Entropy of the two-species Widom–Rowlinson gas on the triangular lattice

The infinite triangular lattice has a site at each integer (x,y). Bonds join sites that differ by (1,0), (0,1) or (1,−1). Each site is empty (0, with n = 0) or holds a particle a or b (n = 1). cᵢⱼ is 1 for two particles of different species and otherwise 0. The Boltzmann weight has a factor (1 − cᵢⱼ) for each bond. Z sums these weights on a box of N sites with free boundaries. Bound p = lim (ln Z)/N, the entropy per site.

Bounds are rounded outwards (lower ones down, upper ones up). Gaps and percentages come from the printed numbers.

Give the states 0, a, b independent probabilities (1/2, 1/2, 0) on every site, which breaks no exclusion. No state has an entropy above p, so p ≥ 0.6931.

Order the sites by y, then x, and write the weight as a product of one factor W per site, which depends on that site and on a few earlier ones, its shield. Summing over the last site turns its W into a number R(shield), and so on backwards, so each site multiplies Z by between min R and max R. Moving a positive factor from some sites in one W to their translates in another leaves p unchanged, and can make R more even. Site 0 is the origin, and its shield is the first k of 1, 2, … = (−1,0), (1,−1), (0,−1), (2,−1), (3,−1), (−2,0), (4,−1), (−3,0), (5,−1), (−4,0). Shield states are listed up to permuting the species. States that break an exclusion within the shield cannot occur, and are left out.

With nothing moved, only the sites that interact with site 0 matter.
With the exclusion already obeyed on 1–3 and 2–3, W = (1 − c₀₁)(1 − c₀₂)(1 − c₀₃), so R(000) = 3, R(ab0) = 1, and otherwise R = 2.
Hence 1 ≤ e^p ≤ 3, and 0.000 ≤ p ≤ 1.099.

At k = 3, move factors from 1 to 0; 2 to 0; 3 to 0 and 2,3 to 0,1.
With the exclusion already obeyed on 1–3 and 2–3, W = (1 − c₀₁)(1 − c₀₂)(1 − c₀₃) · (4/5)^(n₀ − n₁) · (2/3)^(n₀ − n₂) · (3/4)^(n₀ − n₀n₁ + n₂n₃ − n₃), so R(000) = 1 + 2×2/5 = 9/5, R(00a) = 28/15, R(0a0) = R(0aa) = 21/10, R(a00) = 23/12, R(a0a) = 23/9, R(aa0) = R(aaa) = 15/8 + 1 = 23/8, R(ab0) = 15/8.
Hence 9/5 ≤ e^p ≤ 23/8, and 0.587 ≤ p ≤ 1.057.

At k = 4, move factors from 1 to 0; 3 to 0; 1,3 to 0,2 and 1,2 to 0,4.
With the exclusion already obeyed on 1–3, 2–3 and 2–4, W = (1 − c₀₁)(1 − c₀₂)(1 − c₀₃) · (4/5)^(2n₀ − n₀n₂ − n₁ + n₁n₃ − n₃) · (7/10)^(c₀₄ − c₁₂), so R(0000) = 1 + 2×16/25 = 57/25, R(000a) = 261/125, R(00ab) = R(a00b) = R(a0ab) = 181/100, R(0a00) = R(0a0a) = 9/5, R(0aa0) = R(0aaa) = R(aa00) = R(aa0a) = R(aaa0) = R(aaaa) = 9/4, R(ab00) = R(ab0b) = 25/14, and otherwise R = 41/20.
Hence 25/14 ≤ e^p ≤ 57/25, and 0.579 ≤ p ≤ 0.825.

Next, arbitrary moved factors are optimized for each side separately, the lower one by a local search, which tries breaking the symmetry only up to k = 9. The upper bound is then the Markov entropy decomposition, which replaces the entropy per site by that of a site given its shield. Gaps are relative to Δ ≈ 0.718, the midpoint of the best bounds.
k | shield states | p ≥ | p ≤ | gap/Δ | time
3 | 9 | 0.694 | 0.791 | 14% | 0.1 s
4 | 21 | 0.704 | 0.746 | 5.8% | 0.1 s
5 | 50 | 0.705 | 0.744 | 5.4% | 0.1 s
6 | 120 | 0.709 | 0.732 | 3.2% | 0.2 s
7 | 289 | 0.710 | 0.729 | 2.6% | 0.4 s
8 | 697 | 0.712 | 0.726 | 1.9% | 1 s
9 | 1,682 | 0.713 | 0.724 | 1.5% | 5 s
10 | 4,060 | 0.7130 | 0.7226 | 1.3% | 5 s

Adding (2,−1) at k = 4 divides the gap by 2.3, while adding (3,−1) at k = 5 removes 7.1% of it. The Bethe approximation, 0.7031, lies 1.4% of Δ below the best lower bound. At k = 7, the upper bound is 1.099 with nothing moved, 0.882 with one-site factors, 0.760 with pairs, 0.735 with triples, 0.730 with four-site factors and 0.729 with all.

The local distribution that attains the k = 10 upper bound has, uncertified, ⟨nᵢ⟩ = 0.442, against 0.500 in the product state. With an added weight w^(nᵢ) for each site, w = 3/4 gives p ≤ 0.6062 and w = 4/3 gives p ≤ 0.8620. As p is convex in ln w, with slope ⟨nᵢ⟩, chords to p ≥ 0.7130 prove 0.37 ≤ ⟨nᵢ⟩ ≤ 0.52, averaged over sites.